Stability against breakup of t d μ⁻ μ⁻

Four point charges move in continuous three-dimensional space, with H = Σ pᵢ²/2mᵢ + Σᵢ<ⱼ qᵢqⱼ/rᵢⱼ and ħ = 1. Particles 1 to 4 are t, d, μ⁻, μ⁻, with charges +1, +1, −1, −1 and masses 26.58, 17.75, 1, 1 in muon masses, so that energies are in muonic hartree. Only Coulomb forces act, and nothing decays. E is the bottom of the spectrum, at zero total momentum, with identical particles symmetric in space. Labels such as 13 name groups of particles. Is there a bound state, and by how much?

All bounds are rounded outwards (lower ones down, upper ones up), with T and the required −V rounded up. Percentages come from the printed numbers and, except the first trial function's, are rounded down.

By the HVZ theorem the continuum starts at the lowest breakup into two fragments. A trial energy proves binding only against lower bounds on those. A fragment with no attraction counts as 0, and a pair with attraction −g/r and ν = 1/mᵢ + 1/mⱼ has −g²/(2ν). Triples are bounded below by a verified local energy (Barta) or by their pairs. Upper bounds come from Gaussians or from their own breakups. Rounded outwards:
13 (t μ⁻), 14: g = 1, ν = 1/26.58 + 1, energy [−0.48188, −0.48187]
23 (d μ⁻), 24: g = 1, ν = 1/17.75 + 1, energy [−0.47334, −0.47333]
123 (t d μ⁻), 124: [−0.53992, −0.53857], at least 11% below its pair 13
134 (t μ⁻ μ⁻): [−0.51027, −0.50753], at least 5.3% below its pair 13
234 (d μ⁻ μ⁻): [−0.50065, −0.49809], at least 5.2% below its pair 23

The breakups, up to symmetry, are:
fragments | their charges | energy
13 + 24 | 0, 0 | [−0.95522, −0.95520]
123 + 4 | +1, −1 | [−0.53992, −0.53857]
134 + 2 | −1, +1 | [−0.51027, −0.50753]
234 + 1 | −1, +1 | [−0.50065, −0.49809]
12 + 34 | +2, −2 | 0
The lowest is 13 + 24.

A first trial function is exp(−Σ aᵢⱼrᵢⱼ²), with a₁₃ = a₁₄ = 0.11, a₂₃ = a₂₄ = 0.11 and the rest zero. Its kinetic energy is (3/2)Σaν ≈ (3/2)(2 × 0.11 × 1.038 + 2 × 0.11 × 1.056) ≈ 0.691. Each ⟨1/r⟩ is √(8/(πΩ)), where Ω is the pair's resistance in a network of conductances aᵢⱼ: Ω₁₂ = 9.091, Ω₁₃ = Ω₁₄ = 6.818, Ω₂₃ = Ω₂₄ = 6.818, Ω₃₄ = 9.091. The potential energy is 0.5293 − 2 × 0.6111 − 2 × 0.6111 + 0.5293 ≈ −1.386. The total, about −0.695, is 27% short of −0.95522.

Sums of such Gaussians, symmetrized and with every aᵢⱼ locally optimized as a random search adds terms, under a growing cap on their widths, give in ball arithmetic the upper bounds U. Margins are relative, and rounded down.
Gaussians | U | margin below −0.95522 | seconds
1 | −0.829 | −13.3% | 0.06
3 | −0.956 | 0.0816% | 0.2
8 | −1.029 | 7.72% | 0.6
20 | −1.04725 | 9.63% | 2.2
60 | −1.05069 | 9.99% | 5.5
200 | −1.05094 | 10.0% | 20

U first passes −0.95522 with three Gaussians. The system is bound, by at least 0.0957. A separate comparison with the clamped-nuclei curve of H₂ gives E ≥ −1.0919, so the binding energy is at most 0.137.

In the last trial state (⟨1/r⟩ is rounded so as to raise the energy, and ⟨r⟩ is uncertified):
pairs | qᵢqⱼ | ⟨1/r⟩ | ⟨r⟩ | ⟨r⟩ of the pair alone
12 | +1 | 0.57626 | 1.94 | –
13, 14 | −1 | 0.80076 | 1.84 | 1.56
23, 24 | −1 | 0.78930 | 1.86 | 1.58
34 | +1 | 0.50199 | 2.56 | –
Its potential energy is thus V ≤ −2.1018, and its kinetic energy is found to be T ≤ 0.80252/m₁ + 0.77250/m₂ + 0.48862/m₃ + 0.48862/m₄. For other masses the same state, best dilated, gives E ≤ −V²/(4T). That proves binding if it's below each breakup whose fragments don't have opposite charges, since a 1/r tail binds any that do. For example:
change | T | E ≤ | those breakups ≥ | verdict
m₁ × 0.8 | 1.0586 | −1.0432 | −0.9509 (13 + 24) | bound
m₁ × 1.25 | 1.0450 | −1.0568 | −0.9588 (13 + 24) | bound
m₂ × 0.8 | 1.0619 | −1.0400 | −0.9490 (13 + 24) | bound
m₂ × 1.25 | 1.0423 | −1.0595 | −0.9604 (13 + 24) | bound
m₃ × 0.8 | 1.1732 | −0.9413 | −0.8647 (14 + 23) | bound
m₃ × 1.25 | 0.95323 | −1.1585 | −1.0703 (13 + 24) | bound
m₃ and m₄ × 0.8 | 1.2953 | −0.8526 | −0.7711 (13 + 24) | bound
m₃ and m₄ × 1.25 | 0.85551 | −1.2909 | −1.1809 (13 + 24) | bound
At the original masses it's enough that −V ≥ 2.0040 > √(4 × 1.0510 × 0.95522). The repulsions add up to at most 1.079 and can only raise thresholds, so they could all be 9.0% stronger.

Suppose that only one level of the trial state's symmetry lay below ρ = −0.95522, which isn't proved. With the state's variance of 0.0182 and ρ − U ≥ 0.0957, Temple's inequality would give E ≥ −1.0509463 − 0.0182/0.0957 ≥ −1.242, no better than −1.0919. A further calculation, which weights the residual by the inverse kinetic energy (Lehmann and Goerisch), would give −1.051124. Without the hypothesis, this shows only that some level lies between that value and ρ.